Particular solutions in a notched heptagon

The vertices are A(4, 0), B(7, 5), C(4, 5), D(3, 7), E(1, 5), F(0, 3) and G(0, 2), anticlockwise. Enclose the lowest eigenvalues of the continuum −∇² with hard walls.

Bounds are rounded outwards (lower ones down, upper ones up), and the relative error ε is rounded up.

In polar coordinates about a corner, with θ = 0 on the next side and continuous across the polygon, write [ν] = J_ν(0.905r) sin νθ. If ν is a multiple of 180°/angle, this vanishes on both adjacent sides. The sum u of the terms below solves −∇²u = 0.905²u exactly, and is fitted to be small on the walls. Every fit starts from an accurate finite-element estimate of the level.

corner | angle | terms | r, θ at (3, 3) | value there
A | 94.40° | 4.02[1.907] − 2.91[3.814] | 3.162, 49.4° | 2.031
B | 59.04° | −5.43[3.049] | 4.472, 26.6° | −2.295
C | 243.43° | 1.28[0.739] + 0.05[1.479] − 1.28[2.218] + 1.49[2.958] + 2.96[3.697] | 2.236, 126.9° | 1.298
D | 71.57° | 0.42[2.515] | 4.000, 45.0° | 0.176
E | 161.57° | 0.26[1.114] − 1.85[2.228] + 0.4[3.342] | 2.828, 71.6° | −0.190
F | 153.43° | −0.62[1.173] + 1.29[2.346] + 0.82[3.519] | 3.000, 90.0° | −0.646
G | 116.57° | 0.59[1.544] + 1.98[3.088] | 3.162, 45.0° | 0.622

side | u at its midpoint, corner by corner | proved bound on its size along the side
AB | −0.3704 − 0.0153 − 0.0945 − 0.2003 + 0.6751 = −0.0054 | 0.015
BC | −0.7399 − 0.1469 + 0.7966 + 0.1884 − 0.0977 = 0.0005 | 0.014
CD | −1.3122 + 1.4190 + 0.6713 − 0.0953 − 0.6837 = −0.0009 | 0.011
DE | −0.691 + 1.287 + 0.280 − 0.112 − 0.759 = 0.005 | 0.022
EF | 1.348 − 0.356 − 0.989 + 0.043 − 0.032 = 0.014 | 0.023
FG | 0.547 + 0.387 − 0.859 + 0.055 − 0.102 = 0.028 | 0.030
GA | −0.918 + 1.351 + 0.037 − 0.714 + 0.256 = 0.012 | 0.021

On the disc of radius 2.2 about (3, 3), the angular mean of u is 0.996 J₀(0.905r), whose square integrates to 0.996²π×2.2²(J₀² + J₁²), with J₀ = 0.229 and J₁ = 0.577 at the rim. So ‖u‖ ≥ 2.41. Then ε = (wall maximum)√area/‖u‖ ≤ 0.030√25.5/2.41 ≤ 0.063, and Moler–Payne puts a level between 0.905²/(1 ± ε), in [0.770, 0.875]. It is λ₁, since finite elements prove λ₂ ≥ 1.91. Longer sums, with the wavenumber refitted, give:

terms | relative error ε | lower | upper | time
24 | 0.0065 | 0.815 | 0.827 | 0.4 s
32 | 0.00045 | 0.82076 | 0.82151 | 0.5 s
40 | 5.9×10⁻⁵ | 0.821085 | 0.821183 | 0.7 s
48 | 1.2×10⁻⁵ | 0.821124 | 0.821145 | 0.9 s

With one corner left out and all 40 terms placed at the others, ε is 0.30 without C (ν = 0.739), 0.016 without E (ν = 1.114), 0.011 without F (ν = 1.173), 0.0047 without G (ν = 1.544), 0.00091 without A (ν = 1.907), 0.00030 without B (ν = 3.049) and 0.00024 without D (ν = 2.515).

Higher levels are enclosed in the same way, and numbered by finite-element bounds on their neighbours.

level | the one before ≤ | the next ≥ | ε, 48 terms | enclosure
2 | 0.822 | 2.09 | 5.5×10⁻⁵ | 1.93623 to 1.93646
3 | 1.94 | 3.08 | 5.1×10⁻⁵ | 2.12153 to 2.12176
4 | 2.13 | 3.81 | 0.00032 | 3.1323 to 3.1344